11 repelling beads joined by 10 springs into a tree

Classical beads a to k move in three dimensions. Each of the springs ab, bc, cd, de, di, dj, dk, ef, eg, eh has the energy r²/2, and each of the 55 pairs of beads adds 1/r, r being their distance. Springs can cross. Enclose the lowest energy E₀.

Bounds are rounded outwards (lower ones down, upper ones up), the best c down, and energies in other dimensions up. Unless stated otherwise, gaps come from the printed bounds.

For any w > 0, 1/r ≥ m(w) − wr²/2 with m = (3/2)w^(1/3), and equality at w = 1/r³. Giving each pair a weight w leaves Σ m(w) plus a quadratic form in the positions, with the matrix Ω = L − L(w), where L is the springs' graph Laplacian and L(w) that of the weights. So Ω ⪰ 0 proves E₀ ≥ Σ m(w).

Equal weights. The degrees are 1, 2, 2, 5, 4, 1, 1, 1, 1, 1, 1, and det(λ − L) = λ(λ − 1)⁴(λ⁶ − 16λ⁵ + 92λ⁴ − 232λ³ + 249λ² − 96λ + 11). Its lowest nonzero root, 0.2022, must cover the eigenvalue 11w of L(w), so w = 0.01838 (rounded down) and E₀ ≥ 21.77.

Paths. There are 10, 18, 17, 7, 3 pairs at graph distances D = 1, 2, 3, 4, 5. Try w = c/D³. By Cauchy–Schwarz a pair's r² is at most D times the sum of r² along a shortest path, so it loads each spring there by c/D², shared equally among such paths. The loads, divided by c, are
de: 1 + 7/4 + 13/9 + 4/16 + 3/25 = 4.5644
cd: 1 + 5/4 + 8/9 + 7/16 + 3/25 = 3.6964
bc: 1 + 2/4 + 5/9 + 7/16 + 3/25 = 2.6131
di dj dk: 1 + 4/4 + 4/9 + 1/16 = 2.5069
ef eg eh: 1 + 3/4 + 4/9 + 1/16 + 1/25 = 2.2969
ab: 1 + 1/4 + 1/9 + 4/16 + 3/25 = 1.7311
Loads up to 1 keep Ω ⪰ 0, so c ≈ 0.2191. The unrounded c gives m ≈ 0.9043, 0.4521, 0.3014, 0.2261, 0.1809 and E₀ ≥ 24.43. Testing Ω directly allows c = 0.3403, for 28.29.

Free weights. E is convex in the Gram matrix of the beads, so its minimum in 10 dimensions is easy to find, and its unrounded distances give the best w, here rounded down.
pairs | D | r | w | m | r in 3D
ab | 1 | 1.167 | 0.629 | 1.2852 | 1.17
bc | 1 | 1.399 | 0.365 | 1.0720 | 1.40
cd | 1 | 1.739 | 0.19 | 0.8623 | 1.79
de | 1 | 2.009 | 0.123 | 0.7460 | 2.06
di dj dk | 1 | 1.338 | 0.417 | 1.1206 | 1.30
ef eg eh | 1 | 1.322 | 0.433 | 1.1348 | 1.32
ac | 2 | 2.565 | 0.0592 | 0.5846 | 2.57
bd | 2 | 3.137 | 0.0324 | 0.4782 | 3.19
ce | 2 | 3.438 | 0.0246 | 0.4363 | 3.84
ci cj ck | 2 | 2.314 | 0.0807 | 0.6482 | 2.11
df dg dh | 2 | 2.957 | 0.0386 | 0.5069 | 3.02
ei ej ek | 2 | 2.681 | 0.0519 | 0.5595 | 2.53
fg fh gh | 2 | 1.900 | 0.145 | 0.7880 | 1.88
ij ik jk | 2 | 2.049 | 0.116 | 0.7315 | 2.24
ad | 3 | 4.303 | 0.0125 | 0.3481 | 4.36
be | 3 | 4.759 | 0.00927 | 0.3151 | 5.25
bi bj bk | 3 | 3.539 | 0.0225 | 0.4235 | 3.33
cf cg ch | 3 | 4.277 | 0.0127 | 0.3500 | 4.73
fi fj fk gi gj gk hi hj hk | 3 | 3.519 | 0.0229 | 0.4260 | 3.17–3.78
ae | 4 | 5.892 | 0.00489 | 0.2546 | 6.41
ai aj ak | 4 | 4.634 | 0.01 | 0.3232 | 4.43
bf bg bh | 4 | 5.533 | 0.0059 | 0.2710 | 6.10
af ag ah | 5 | 6.628 | 0.00343 | 0.2262 | 7.25
Ω has the diagonal 0.254, 0.879, 1.081, 3.275, 2.384, 0.148, 0.148, 0.148, 0.117, 0.117, 0.117, and exact elimination finds only the positive pivots 0.254, 0.337, 0.176, 0.226, 0.380, 0.002, 0.002, 0.0008, 0.0008, 0.0006. So E₀ ≥ 31.46. Weights of 14 digits (0.01 s) give 31.48, and with the best of 150 descents in 3D,
31.48 ≤ E₀ ≤ 31.61.

Relative to the upper bound, the gap is 31% with equal weights, 23% with paths, 11% with the best c and 0.41% with free weights. The relaxed optimum spans 6 dimensions (numerically), with Σx² = 49.4, 6.80, 2.10, 2.10, 1.81, 1.81 along its principal axes. The trial has Σx² = 60.3, 4.28, 4.28. Of the gap, from unrounded values, 0.6% is the quadratic form Ω, and the tangents lose 99.4%, led by the rows of fi (28.0%), ij (15.0%) and ci (13.2%). The best energies found in 1D (36.69) and in 2D (32.23) obey the same bound.